Metropolis dynamics of binary sequences without 1100 or 111

Each site of an infinite chain holds 0 or 1. There may be no string 1100 and no string 111. All allowed configurations have equal weight. Each site flips at the rate min(1, new weight/old weight). Bound the generator's gap Δ in equilibrium.

All bounds are rounded outwards (lower ones down, upper ones up). The percentage width comes from the printed bounds, as does the percentage after “at least”, which is rounded down.

Minus the generator is H = Σhᵢ, where hᵢ flips site i (the dot), and is a projector times the sum g of its two rates:
context | 0 → 1 | 1 → 0 | g
000·000 000·001 000·010 000·011 000·101 001·010 001·011 010·000 010·001 010·010 010·011 010·101 100·000 100·001 100·010 100·011 and 3 more | 1 | 1 | 2
Elsewhere its value is forced.
The moves connect all fillings of 4 or more sites, so only constants are invariant.

On 2 free sites (in parentheses) between fixed ones, the nonzero blocks of H are
000(00,01,10)000 (and 10 more with this spectrum): [[2,−1,−1], [−1,1,0], [−1,0,1]], eigenvalues 0, 1, 3
000(00,01,10,11)010 (and 5 more with this spectrum): [[2,−1,−1,0], [−1,2,0,−1], [−1,0,2,−1], [0,−1,−1,2]], eigenvalues 0, 2 (×2), 4
000(00,10)100 (and 19 more with this spectrum): [[1,−1], [−1,1]], eigenvalues 0, 2

On 3 free sites, the slowest blocks of H are
000(000,001,010,100,101)000 (and 9 more with this spectrum): [[3,−1,−1,−1,0], [−1,2,0,0,−1], [−1,0,1,0,0], [−1,0,0,2,−1], [0,−1,0,−1,2]], characteristic polynomial x(x − 2)(x³ − 8x² + 18x − 10), eigenvalues 0, 0.830, 2, 2.69, 4.48
000(000,001,010,011,100,101)010 (and 8 more with this spectrum): [[3,−1,−1,0,−1,0], [−1,3,0,−1,0,−1], [−1,0,2,−1,0,0], [0,−1,−1,2,0,0], [−1,0,0,0,2,−1], [0,−1,0,0,−1,2]], eigenvalues 0, 1, 2, 3 (×2), 5
000(000,010,100,110)100 (and 5 more with this spectrum): [[2,−1,−1,0], [−1,2,0,−1], [−1,0,2,−1], [0,−1,−1,2]], eigenvalues 0, 2 (×2), 4
001(000,001,010,101)000 (and 5 more with this spectrum): [[2,−1,−1,0], [−1,2,0,−1], [−1,0,1,0], [0,−1,0,1]], characteristic polynomial x(x − 2)(x² − 4x + 2), eigenvalues 0, 2 − √2, 2, 2 + √2
110(100,101,110)101: [[2,−1,−1], [−1,1,0], [−1,0,1]], eigenvalues 0, 1, 3

The transfer matrix on 000, 001, 010, 011, 100, 101, 110 is [[1,1,0,0,0,0,0], [0,0,1,1,0,0,0], [0,0,0,0,1,1,0], [0,0,0,0,0,0,1], [1,1,0,0,0,0,0], [0,0,1,1,0,0,0], [0,0,0,0,0,1,0]]. From x³(x⁴ − x³ − x² − x + 1) = 0 its top eigenvalue is 1.722, with left vector (1, 1, 1.243, 1.243, 0.7221, 1.141, 0.7221) and right (1, 0.7221, 1, 0.2435, 1, 0.7221, 0.4193). Unrounded, these give P(0000) = 0.113, P(0001) = 0.082, P(0010) = 0.113, P(0011) = 0.028, P(0100) = 0.141, P(0101) = 0.102, P(0110) = 0.059, P(1000) = 0.082, P(1001) = 0.059, P(1010) = 0.130, P(1011) = 0.032, P(1101) = 0.059.

Upper bounds. A test function Σₓe^(ikx)uₓ gives Δ ≤ f/S, its Dirichlet form over its variance, per site. Below, [w] is 1 where the string w occurs and 0 elsewhere. For u = [0] at k = π, f sums probability × rate × |change|² over one direction of each move that contributes: 00(1→0) 0.141104 × 1 × 1; 010(1→0) 0.101889 × 1 × 1; 1(1→0) 0.0591660 × 1 × 1. S is the Fourier sum of the covariances at all distances, and both come from unrounded values. The best few distinct bounds from each length of string, with k the best multiple of π/2 or π/3 for each u:
u | mean | covariance at distance 0, 1, … | k | S | f | Δ ≤
[0] | 0.639 | 0.231, −0.0714, 0.0305 | π | 0.348515 | 0.302159 | 0.867
[01] | 0.302 | 0.211, −0.0913, 0.0106 | 2π/3 | 0.3620 | 0.3382 | 0.935
[10] | 0.302 | 0.211, −0.0913, 0.0382 | π | 0.455 | 0.432 | 0.950
[010] | 0.243 | 0.184, −0.0590, 0.0229 | π | 0.348515 | 0.302159 | 0.867
[011] | 0.0592 | 0.0557, −0.00350, −0.00350 | 2π/3 | 0.0846 | 0.107 | 1.27
[0110] | 0.0592 | 0.0557, −0.00350, −0.00350, 0.00808 | 2π/3 | 0.0846 | 0.107 | 1.27
Optimizing u on 4, 5, 6, 7, 9 sites (5, 9, 15, 26, 77 parameters, 0.1 s) gives Δ ≤ 0.587, 0.568, 0.566, 0.565, 0.564 at k = 37π/48, 3π/4, 3π/4, 3π/4, 3π/4.

Lower bounds. Let εₘ be the least nonzero level of m consecutive terms with the worst fixed boundary. Terms more than 3 apart commute, so their products are ≥ 0, and ‖h‖ ≤ 2. Squaring the block and adding its translates, as Knabe did, then gives Δ ≥ (mεₘ − 3² × 2)/(m − 3), which no length below makes positive. More flexibly, a semidefinite program makes Σᵢⱼhᵢhⱼ/(m − |i − j|) − γΣhᵢ/m + Y⊗1 − 1⊗Y ≥ 0 on the block, where Y acts on the excited states of m − 1 terms, within each class of strings that they connect. Over all translates Y cancels and only distant products are missing, so H² ≥ γH and Δ ≥ γ.
m | largest matrix | εₘ ≥ | that boundary | unknowns in Y | γ | seconds
4 | 11 | 0.4384 | 001…000 | 322 | 0.369 | 0.3
5 | 19 | 0.4384 | 110…000 | 1074 | 0.500 | 1
6 | 32 | 0.4384 | 011…000 | 3361 | 0.530 | 8
7 | 56 | 0.5052 | 001…000 | – | not run | 0.04
8 | 96 | 0.5052 | 110…000 | – | not run | 0.07
9 | 165 | 0.5052 | 011…000 | – | not run | 0.3

What mattered at m = 5. Each version of that inequality is limited by a worst block state (uncertified), whose products at distance 0, 1, … add up to about the best γ, in units of its energy. With Y = 0 it has ≈0, 29.1, 9.5, 51.9, 9.5% of its energy on successive terms (averaged over degenerate states), whereas Y forces equal shares.
version | % of its energy in the leading contexts | products by distance | γ
Y = 0 | 100·000: 52, 101·010: 29, 010·000: 9, 000·000: 4, the rest: 6 | 2.000, −1.021, −1.208, ≈0, ≈0 | none
no products beyond distance 3 | 100·101: 13, 010·101: 12, 010·000: 10, 010·010: 9, the rest: 56 | 2.000, −0.784, −0.262, −0.569 | 0.385
full | 100·101: 15, 010·101: 10, 010·000: 10, 010·010: 9, the rest: 56 | 2.000, −0.743, −0.325, −0.476, 0.045 | 0.500

So 0.530 ≤ Δ ≤ 0.564, a width of 6.0% of the upper bound. The level ε₉ ≤ 0.5053, with ≈0, ≈0, 12, 9, 20, 6, 11, 29, 13% of its energy on successive terms (averaged over its degenerate states), lies at least 4.6% below Δ: the ends put it inside the bulk gap.